Where Temple's bound loses for ¹Σ⁺, ³Σ⁺ and ³Π in Li₂H₂⁶⁺ (line with spacings R, 2R/3 and R, R = 1.25 bohr)

Two electrons move in the continuum around fixed nuclei: Li(1), Li(2), H(1) and H(2) lie on a line in that order, with spacings R, 2R/3 and R, where R = 1.25. In atomic units Ĥ = h₁ + h₂ + 1/r₁₂, with h = −∇²/2 − 3/r_Li(1) − 3/r_Li(2) − 1/r_H(1) − 1/r_H(2). Energies omit the nuclear repulsion, 3/0.8333 + 1/1.25 + 9/1.25 + 2·3/2.0833 + 3/3.3333 ≈ 15.380. The point group is C∞v, of whose rotations about the z axis only multiples of 45° are used to sort the states. In each of the sectors ¹Σ⁺ (totally symmetric), ³Σ⁺ and ³Π (transforming like x), the levels are E₀ ≤ E₁ ≤ …, with each multiplet counted once. How is a trial function's residual spread over kinetic energy, and what does weighting it gain?

Bounds are rounded outwards (lower ones and ρ down, upper ones up), and gaps and percentages come from the printed numbers. Gaps, w and w·m are rounded up, and shares of ‖r‖² down.

Certified lower bounds on the levels of h include −8.719 (1σ), −7.438 (2σ), −4.544 (3σ), −4.272 (1π), −3.540 (4σ) and −3.129 (2π). Their sums bound the levels of Ĥ, as the repulsion is positive. Bazley's projection, 1/r₁₂ ≥ (Q r₁₂ Q)⁻¹ with Q spanned by the pairs of 45 orbitals, restores part of it:

sector | some low configurations without repulsion | Bazley's E₀ ≥ | Bazley's E₁ ≥
¹Σ⁺ | (1σ)² −17.438, 1σ 2σ −16.157, (2σ)² −14.876 | −16.097 | −14.800
³Σ⁺ | 1σ 2σ −16.157, 1σ 3σ −13.263, 1σ 4σ −12.259 | −15.373 | −12.514
³Π | 1σ 1π −12.991, 1σ 2π −11.848, 2σ 1π −11.710 | −12.186 | −11.226

For a normalized ψ of K symmetrized correlated Gaussians, λ = ⟨Ĥ⟩ is an upper bound and r = (Ĥ − λ)ψ is the residual. If λ < ρ ≤ E₁, then (Ĥ − E₀)(Ĥ − ρ) ≥ 0, which gives Temple's E₀ ≥ λ − ‖r‖²/(ρ − λ). Even with half its kinetic energy, h is certified to stay above −14.5. So with T the electrons' kinetic energy and any s > 0, Ĥ + c ≥ (T + s)/2 for c = 29 + s/2. Dividing the product by Ĥ + c discounts the residual's short wavelengths, and gives the weighted bound E₀ ≥ λ − μ(ρ + c)/(ρ − λ) for a certified μ ≥ 2⟨r|(T + s)⁻¹|r⟩. Both norms are rounded up far enough to cover the rounding of λ.

Both norms come from m(t) = ⟨r|exp(−tT)|r⟩, in which kinetic energies above about 1/t are damped: ‖r‖² = m(0), and μ must be at least 2∫exp(−st)m(t)dt over t > 0. That integrand is convex, so trapezoids overestimate it, and any μ ≥ Σ w·m will do. The weight w is exp(−st) times the lengths of the intervals beside t, with 2/s for the unbounded one. Each sector's first table has m for several bases, and that sum for the largest, all rounded up. Its second compares some smaller bases' gaps with their error, estimated by the height δ of their λ above the best one.

¹Σ⁺ has ρ = −14.8, s = 5 and c = 31.5:

t | m, K = 16 | m, K = 64 | m, K = 256 | w | w·m
0 | 18.1 | 4.35 | 0.610 | 1.00×10⁻⁶ | 6.10×10⁻⁷
1×10⁻⁶ | not computed | not computed | 0.0694 | 5.00×10⁻⁶ | 3.47×10⁻⁷
5×10⁻⁶ | not computed | not computed | 0.0232 | 1.90×10⁻⁵ | 4.41×10⁻⁷
2×10⁻⁵ | not computed | 1.01 | 0.00846 | 9.50×10⁻⁵ | 8.04×10⁻⁷
0.0001 | not computed | 0.319 | 0.00236 | 0.000480 | 1.14×10⁻⁶
0.0005 | 3.99 | 0.104 | 0.000665 | 0.00190 | 1.27×10⁻⁶
0.002 | 1.47 | 0.0336 | 0.000240 | 0.00941 | 2.26×10⁻⁶
0.01 | 0.418 | 0.00822 | 6.18×10⁻⁵ | 0.0457 | 2.83×10⁻⁶
0.05 | 0.0813 | 0.00130 | 8.65×10⁻⁶ | 0.148 | 1.29×10⁻⁶
0.2 | 0.00952 | 0.000157 | 9.03×10⁻⁷ | 0.203 | 1.84×10⁻⁷

The sum is at most 1.12×10⁻⁵. With μ = 1.12×10⁻⁵ and λ = −16.028294 the gap is 1.12×10⁻⁵·16.7/1.228294 ≤ 0.000153, against Temple's 0.610/1.228294 ≤ 0.497. So E₀ ∈ [−16.028447, −16.028294].

K | λ | δ | ‖r‖² | μ | Temple gap/δ | weighted gap/δ
2 | −15.214 | 0.814 | 38.6 | 0.716 | 115 | 35
4 | −15.689 | 0.339 | 39.7 | 0.604 | 132 | 33
8 | −15.925 | 0.103 | 27.0 | 0.190 | 233 | 27
16 | −16.001 | 0.0273 | 18.1 | 0.0638 | 552 | 32

³Σ⁺ has ρ = −12.514, s = 5 and c = 31.5:

t | m, K = 16 | m, K = 64 | m, K = 256 | w | w·m
0 | 16.8 | 3.34 | 0.518 | 1.00×10⁻⁶ | 5.18×10⁻⁷
1×10⁻⁶ | not computed | not computed | 0.0267 | 5.00×10⁻⁶ | 1.34×10⁻⁷
5×10⁻⁶ | not computed | not computed | 0.00841 | 1.90×10⁻⁵ | 1.60×10⁻⁷
2×10⁻⁵ | not computed | 0.363 | 0.00310 | 9.50×10⁻⁵ | 2.95×10⁻⁷
0.0001 | 6.43 | 0.116 | 0.000968 | 0.000480 | 4.65×10⁻⁷
0.0005 | 1.88 | 0.0370 | 0.000306 | 0.00190 | 5.82×10⁻⁷
0.002 | 0.558 | 0.0134 | 0.000115 | 0.00941 | 1.09×10⁻⁶
0.01 | 0.163 | 0.00351 | 2.88×10⁻⁵ | 0.0457 | 1.32×10⁻⁶
0.05 | 0.0311 | 0.000524 | 3.68×10⁻⁶ | 0.148 | 5.45×10⁻⁷
0.2 | 0.00349 | 5.97×10⁻⁵ | 3.26×10⁻⁷ | 0.203 | 6.62×10⁻⁸

The sum is at most 5.18×10⁻⁶. With μ = 5.18×10⁻⁶ and λ = −15.3498369 the gap is 5.18×10⁻⁶·18.986/2.8358369 ≤ 0.0000347, against Temple's 0.518/2.8358369 ≤ 0.183. So E₀ ∈ [−15.3498716, −15.3498369].

K | λ | δ | ‖r‖² | μ | Temple gap/δ | weighted gap/δ
4 | −15.142 | 0.208 | 40.5 | 0.380 | 74 | 13
8 | −15.289 | 0.0608 | 22.2 | 0.0966 | 132 | 11
16 | −15.337 | 0.0128 | 16.8 | 0.0265 | 465 | 14
32 | −15.3477 | 0.00214 | 9.17 | 0.00507 | 1512 | 16
64 | −15.34960 | 0.000237 | 3.34 | 0.000605 | 4970 | 17

³Π has ρ = −11.226, s = 10 and c = 34 (its Gaussians also reach ³Φ, which Bazley's bound puts above −10.169):

t | m, K = 16 | m, K = 64 | m, K = 256 | w | w·m
0 | 7.90 | 2.58 | 0.444 | 2.00×10⁻⁵ | 8.88×10⁻⁶
2×10⁻⁵ | not computed | 0.706 | 0.0193 | 0.000100 | 1.93×10⁻⁶
0.0001 | not computed | 0.238 | 0.00809 | 0.000480 | 3.89×10⁻⁶
0.0005 | 1.54 | 0.0833 | 0.00337 | 0.00190 | 6.41×10⁻⁶
0.002 | 0.676 | 0.0299 | 0.00144 | 0.00932 | 1.35×10⁻⁵
0.01 | 0.230 | 0.00974 | 0.000470 | 0.0435 | 2.05×10⁻⁵
0.05 | 0.0479 | 0.00192 | 8.58×10⁻⁵ | 0.116 | 9.96×10⁻⁶
0.2 | 0.00685 | 0.000227 | 8.76×10⁻⁶ | 0.0474 | 4.16×10⁻⁷

The sum is at most 6.55×10⁻⁵. With μ = 6.55×10⁻⁵ and λ = −12.16954 the gap is 6.55×10⁻⁵·22.774/0.94354 ≤ 0.00159, against Temple's 0.444/0.94354 ≤ 0.471. So E₀ ∈ [−12.17113, −12.16954].

K | λ | δ | ‖r‖² | μ | Temple gap/δ | weighted gap/δ
1 | −11.268 | 0.902 | 22.9 | 0.911 | 604 | 548
2 | −11.769 | 0.401 | 23.0 | 0.352 | 106 | 37
4 | −11.982 | 0.188 | 20.8 | 0.246 | 146 | 39
8 | −12.107 | 0.0625 | 12.4 | 0.0847 | 225 | 35
16 | −12.152 | 0.0175 | 7.90 | 0.0292 | 488 | 41

At most 2.72 m(t) of ‖r‖² can lie at kinetic energies T < 1/t, so the rest lies higher. That share is shown for the largest basis, using a lower bound on its ‖r‖². The table also gives the factors by which the error and the two norms fall as K grows, and the enclosure's width relative to the ionization energy (the ion's ground energy, from a separate trial function, less this level's upper bound: −8.713 + 16.028 = 7.315 for ¹Σ⁺, −8.713 + 15.349 = 6.636 for ³Σ⁺, −8.713 + 12.169 = 3.456 for ³Π).

sector | share of ‖r‖² | K | δ falls by | μ by | ‖r‖² by | width | seconds for the largest basis
¹Σ⁺ | 1 − 2.72·0.0232/0.609 ≥ 89% at T > 200000 | 4 → 16 | 12 | 9.5 | 2.2 | 0.0021% | 56
³Σ⁺ | 1 − 2.72·0.0267/0.517 ≥ 85% at T > 1000000 | 16 → 64 | 54 | 44 | 5.0 | 0.00052% | 48
³Π | 1 − 2.72·0.0193/0.442 ≥ 88% at T > 50000 | 4 → 16 | 11 | 8.4 | 2.6 | 0.046% | 80